Ground-state bootstrap of a circuit of six Josephson junctions on three islands

Superconducting islands 1, 2 and 3 and the ground, 0, are joined by the junctions 1–0, 1–2 (flux phase π), 1–3 (flux phase π), 2–0 (area 0.5), 2–3 (flux phase π) and 3–0 (area 0.5). A junction of the default area, 1, has capacitance C and Josephson energy 15, in units of e²/2C. H = 4nᵀc⁻¹n + V, where c is the capacitance matrix in units of C, nⱼ = −i ∂/∂φⱼ counts Cooper pairs, with no cut-off, and
  V = −15 cos φ₁ − 7.5 cos φ₂ − 7.5 cos φ₃ + 15 cos(φ₁ − φ₃) + 15 cos(φ₁ − φ₂) + 15 cos(φ₂ − φ₃).
Bound the ground energy E₀ on both sides.

Bounds, including derived ones, are rounded outwards (lower ones down, upper ones up). Gaps and growth factors come from the printed numbers.

Here c = [3, −1, −1; −1, 2.5, −1; −1, −1, 2.5], so the charging energy is (84n₁² + 112n₁n₂ + 112n₁n₃ + 104n₂² + 128n₂n₃ + 104n₃²)/35. The ground state is invariant under (φ₁, φ₂, φ₃) → (−φ₁, −φ₂, −φ₃) and (φ₂, φ₃) → (φ₃, φ₂). For an angle θ, write i[H, θ] = 2κm with [θ, m] = i, and V′ = i[m, V]. The stationarity of m sin tθ is the recursion 2κt⟨m cos tθ m⟩ = ⟨V′ sin tθ⟩ − ½κt³⟨cos tθ⟩. For instance, at t = 1:
  θ = φ₁: κ = 2.4, m = (3n₁ + 2n₂ + 2n₃)/3, V′ = 15 sin φ₁ + 5 sin φ₂ + 5 sin φ₃ − 5 sin(φ₁ − φ₃) − 5 sin(φ₁ − φ₂)
    ⟨m cos θ m⟩ = (75 − 12⟨cos φ₁⟩ − 25⟨cos φ₂⟩ − 25⟨cos φ₃⟩ − 75⟨cos 2φ₁⟩ − 25⟨cos(φ₁ + φ₂)⟩ − 25⟨cos(φ₁ + φ₃)⟩ + 25⟨cos(φ₁ − φ₃)⟩ + 25⟨cos(φ₁ − φ₂)⟩ + 25⟨cos(2φ₁ − φ₃)⟩ + 25⟨cos(2φ₁ − φ₂)⟩)/48
  θ = φ₁ − φ₃: κ = 76/35, m = (7n₁ − 2n₂ − 12n₃)/19, V′ = (105 sin φ₁ − 15 sin φ₂ − 90 sin φ₃ − 285 sin(φ₁ − φ₃) − 135 sin(φ₁ − φ₂) − 150 sin(φ₂ − φ₃))/19
    ⟨m cos θ m⟩ = (−9975 + 3150⟨cos φ₁⟩ + 3675⟨cos φ₃⟩ − 1444⟨cos(φ₁ − φ₃)⟩ − 5250⟨cos(φ₁ − φ₂)⟩ − 4725⟨cos(φ₂ − φ₃)⟩ − 3675⟨cos(2φ₁ − φ₃)⟩ + 525⟨cos(φ₁ + φ₂ − φ₃)⟩ − 3150⟨cos(φ₁ − 2φ₃)⟩ − 525⟨cos(φ₁ − φ₂ − φ₃)⟩ + 9975⟨cos(2φ₁ − 2φ₃)⟩ + 4725⟨cos(2φ₁ − φ₂ − φ₃)⟩ + 5250⟨cos(φ₁ + φ₂ − 2φ₃)⟩)/5776

For a real periodic F, H is the local energy ε = (H exp F)/exp F plus a positive form in the operators ∂ⱼ − ∂ⱼF. Take
  F = 1.5 cos φ₁ + 0.4 cos φ₂ + 0.4 cos φ₃ − 1.2 cos(φ₁ − φ₃) − 1.2 cos(φ₁ − φ₂) − 1.6 cos(φ₂ − φ₃)
  ∂₁F = −1.5 sin φ₁ + 1.2 sin(φ₁ − φ₃) + 1.2 sin(φ₁ − φ₂)
  ∂₂F = −0.4 sin φ₂ − 1.2 sin(φ₁ − φ₂) + 1.6 sin(φ₂ − φ₃)
  ∂₃F = −0.4 sin φ₃ − 1.2 sin(φ₁ − φ₃) − 1.6 sin(φ₂ − φ₃)
  ε = (−16149 − 17646 cos φ₁ − 7245 cos φ₂ − 7245 cos φ₃ + 4725 cos 2φ₁ + 1680 cos(φ₁ + φ₂) + 1680 cos(φ₁ + φ₃) + 16170 cos(φ₁ − φ₃) + 16170 cos(φ₁ − φ₂) + 416 cos 2φ₂ + 512 cos(φ₂ + φ₃) + 16746 cos(φ₂ − φ₃) + 416 cos 2φ₃ − 2520 cos(2φ₁ − φ₃) − 2520 cos(2φ₁ − φ₂) + 192 cos(φ₁ + φ₂ − φ₃) − 1152 cos(φ₁ − 2φ₃) + 192 cos(φ₁ − φ₂ + φ₃) − 384 cos(φ₁ − φ₂ − φ₃) − 1152 cos(φ₁ − 2φ₂) − 1280 cos(2φ₂ − φ₃) − 1280 cos(φ₂ − 2φ₃) + 2736 cos(2φ₁ − 2φ₃) + 2592 cos(2φ₁ − φ₂ − φ₃) + 2736 cos(2φ₁ − 2φ₂) + 3840 cos(φ₁ + φ₂ − 2φ₃) + 3840 cos(φ₁ − 2φ₂ + φ₃) + 5120 cos(2φ₂ − 2φ₃))/1750
A sum of squares proves ε ≥ −24.6, so E₀ ≥ −24.6.

At level L, an operator O combines products of up to L of V's exponentials, and of up to L − 1 with one nⱼ. Every state has ⟨O†O⟩ ≥ 0, and the ground state is stationary and has ⟨O†[H, O]⟩ ≥ 0 too. The least and greatest ⟨H⟩ that they allow bound E₀, by exactly checked semidefinite duals. The gap is from the lower bound to the best trial energy, relative to the zero-point energy, E₀ − min V ≈ 8.57.

L | operators | lower, from ⟨O†O⟩ alone | lower | upper | gap | seconds
1 | 16 | −24.87 | −24.40 | none | 0.13 | 0.2
2 | 94 | −23.391 | −23.325 | −20.97 | 0.0020 | 7

Trial states give E₀ ≤ −18.29 (a product state) and E₀ ≤ −23.308 (all |nⱼ| ≤ 9). With constraints left out at level 2:

restriction | lower | distance from the best trial energy grows by
no exponential multiplies an nⱼ | −23.48 | ×10
only multiples of one term's angle | −23.350 | ×2.5
⟨O†[H, O]⟩ ≥ 0 only at level 1, stationarity kept | −23.382 | ×4.4
no product of two exponentials | −23.44 | ×7.8
no new operator uses φ₁ − φ₃ or φ₁ − φ₂ | −23.44 | ×7.8

The constraints bound other means too. The last two columns are uncertified.

mean of | certified at level 2, with ⟨H⟩ ≤ the trial energy | an optimum of ⟨O†O⟩ ≥ 0 at level 1 | product state
cos φ₁ | [0.8267, 0.8349] | 0.82 | 0.88
cos(φ₁ − φ₂) | [−0.188, −0.165] | −0.26 | −0.17
cos φ₂ | [−0.137, −0.116] | −0.17 | −0.19
cos(φ₂ − φ₃) | [−0.761, −0.741] | −0.71 | −0.61
n₁² | [0.974, 1.054] | 0.90 | 0.97
n₁n₂ | [−0.154, −0.110] | −0.15 | 0 within 10⁻⁴
n₃² | [0.794, 0.834] | 0.64 | 0.65

By the table and symmetry, the mean of −7.5 cos φ₂ and of −7.5 cos φ₃ is provably positive, so those terms are frustrated. O = −0.3 sin φ₂ + 0.3 sin φ₃ − sin(φ₁ − φ₃) + sin(φ₁ − φ₂) + 0.7 sin(φ₂ − φ₃) has zero mean, ⟨O[H, O]⟩ ≤ 4.093 and ⟨O²⟩ ≥ 4.165, so E₁ − E₀ ≤ 0.983 (diagonalization gives 0.781). With a flux phase of 0 on junction 2–3 instead, level 2 and a trial state put E₀ in [−37.283, −37.271], lower by at least 13.9. The harmonic approximation min V + ½Σω, with min V ≈ −31.875 and ω ≈ 2.22, 8.02, 8.55, gives −22.48, which is provably too high.